Ground-state positivity for eight Pauli strings on five qubits

Each site has a spin ½ with Pauli matrices X, Y, Z, and a string is a product of these. Without a trial state, bound ⟨O⟩ from below in every ground state, for
  (a) H = 2Z₁ − 3X₃ − 2Z₅ − 4Z₂X₄ − 4Z₂Y₄ − 2Y₃X₅ + Z₃Z₅ + 4Y₃X₄X₅
    O = X₃
  (b) H = −Z₁ − X₃ − Z₅ + Z₂X₄ − Z₂Y₄ − Y₃X₅ − Z₃Z₅ − Y₃X₄X₅
    O = X₃
  (c) H = 2Z₁ − 3X₃ − 3Z₅ − Z₂X₄ − Z₂Y₄ + Y₃X₅ − 3Z₃Z₅ − 2Y₃X₄X₅
    O = Z₃Z₅
  (d) H = −Z₁ − X₃ + Z₅ + Z₂X₄ − Z₂Y₄ + Y₃X₅ + Z₃Z₅ − Y₃X₄X₅
    O = −Z₂X₄

Lower bounds are rounded down. Percentages come from the rounded numbers as printed.

(a) No operator A can lower a ground state's energy E₀, so ⟨A†[H, A]⟩ = ⟨A†(H − E₀)A⟩ ≥ 0. Write Re for the Hermitian part. Squares have nonnegative means in any state. A commutator with H has mean 0 in any eigenstate. Take
  A₁ = 3Z₃Z₅ − iY₃Z₅
    [H, A₁] = 18iY₃Z₅ − 6Z₃Z₅ + 4Y₅ − 2X₃ − 8X₄Y₅
    Re(A₁†[H, A₁]) = −36 + 60X₃ + 4Y₃X₅ − 2Z₃Z₅ − 8Y₃X₄X₅
  A₂ = 3 − Y₃X₅ + 2Y₃X₄X₅ − iY₃Z₅
    A₂†A₂ = 15 − 6Y₃X₅ + 12Y₃X₄X₅ − 4X₄ + 2Y₅ − 4X₄Y₅
  i[H, Y₃Z₅]/2 = 3Z₃Z₅ − 2Y₅ + X₃ + 4X₄Y₅, whose mean is 0
Let W = 3Re(A₁†[H, A₁]) + 2A₂†A₂ + 2(i[H, Y₃Z₅]/2), and compare it with O term by term:
operator | coefficient in W | in 182·O
X₃ | 3·60 + 2 = 182 | 182
Y₃X₅ | 3·4 + 2·(−6) = 0 | 0
Z₃Z₅ | 3·(−2) + 2·3 = 0 | 0
Y₃X₄X₅ | 3·(−8) + 2·12 = 0 | 0
X₄ | 2·(−4) = −8 | 0
Y₅ | 2·2 + 2·(−2) = 0 | 0
X₄Y₅ | 2·(−4) + 2·4 = 0 | 0
1 | 3·(−36) + 2·15 = −78 | 0
So 182·O = W + 78 + 8X₄. As ⟨W⟩ ≥ 0 and no string's mean exceeds 1 in size, ⟨O⟩ ≥ (78 − 8)/182 = 5/13 ≥ 0.3846.

Numerically (uncertified) the mean is 0.590, of which the bound proves 65%.

(b) Take
  A₁ = 3Z₃Z₅ − iY₃Z₅
    [H, A₁] = 6iY₃Z₅ − 2Z₃Z₅ + 2Y₅ + 2X₃ + 2X₄Y₅
    Re(A₁†[H, A₁]) = −12 + 20X₃ + 2Y₃X₅ + 2Z₃Z₅ + 2Y₃X₄X₅
  A₂ = 5Z₃ − 2iY₃ + 2iX₃X₅ − Z₅ + 2iX₃X₄X₅
    A₂†A₂ = 38 − 20X₃ − 20Y₃X₅ − 10Z₃Z₅ − 20Y₃X₄X₅ + 4X₃Y₅ + 8X₄ + 4X₃X₄Y₅
Let W = 10Re(A₁†[H, A₁]) + A₂†A₂:
operator | in W | in 180·O
X₃ | 10·20 − 20 = 180 | 180
Y₃X₅ | 10·2 − 20 = 0 | 0
Z₃Z₅ | 10·2 − 10 = 10 | 0
Y₃X₄X₅ | 10·2 − 20 = 0 | 0
X₃Y₅ | 4 | 0
X₄ | 8 | 0
X₃X₄Y₅ | 4 | 0
1 | 10·(−12) + 38 = −82 | 0
So 180·O = W + 82 − 10Z₃Z₅ − 4X₃Y₅ − 8X₄ − 4X₃X₄Y₅. Thus ⟨O⟩ ≥ (82 − 10 − 4 − 8 − 4)/180 = 14/45 ≥ 0.3111.

Numerically the mean is 0.434, of which the bound proves 72%.

(c) Take
  A₁ = 4Y₃ − 8iX₃Z₅ − iZ₃
    [H, A₁] = −24iZ₃ − 42Y₃ + 2X₃X₅ + 24iX₃Z₅ − 4X₃X₄X₅
    Re(A₁†[H, A₁]) = −336 + 54X₃ − 2Y₃X₅ + 432Z₃Z₅ + 4Y₃X₄X₅ − 16Y₅ + 32X₄Y₅
  i[H, Y₃Z₅]/2 = 3Z₃Z₅ + Y₅ − 3X₃ − 2X₄Y₅, whose mean is 0
Let W = Re(A₁†[H, A₁]) + 16(i[H, Y₃Z₅]/2):
operator | in W | in 480·O
Z₃Z₅ | 432 + 16·3 = 480 | 480
X₃ | 54 + 16·(−3) = 6 | 0
Y₃X₅ | −2 | 0
Y₃X₄X₅ | 4 | 0
Y₅ | −16 + 16 = 0 | 0
X₄Y₅ | 32 + 16·(−2) = 0 | 0
1 | −336 | 0
So 480·O = W + 336 − 6X₃ + 2Y₃X₅ − 4Y₃X₄X₅. Thus ⟨O⟩ ≥ (336 − 6 − 2 − 4)/480 = 0.675.

Numerically the mean is 0.778, of which the bound proves 87%.

(d) Take
  A₁ = 3Y₂ + 4iX₂X₄
    [H, A₁] = −6iX₂X₄ − 8Y₂ + 6iX₂Y₄
    Re(A₁†[H, A₁]) = −48 − 50Z₂X₄ + 18Z₂Y₄
  A₂ = 2 + 3Z₂X₄ − 2iZ₄
    A₂†A₂ = 17 + 12Z₂X₄ − 12Z₂Y₄
Let W = 2Re(A₁†[H, A₁]) + 3A₂†A₂:
operator | in W | in 64·O
Z₂X₄ | 2·(−50) + 3·12 = −64 | −64
Z₂Y₄ | 2·18 + 3·(−12) = 0 | 0
1 | 2·(−48) + 3·17 = −45 | 0
So 64·O = W + 45. As ⟨W⟩ ≥ 0, ⟨O⟩ ≥ 45/64 ≥ 0.7031.

Numerically the mean is 0.856, of which the bound proves 82%.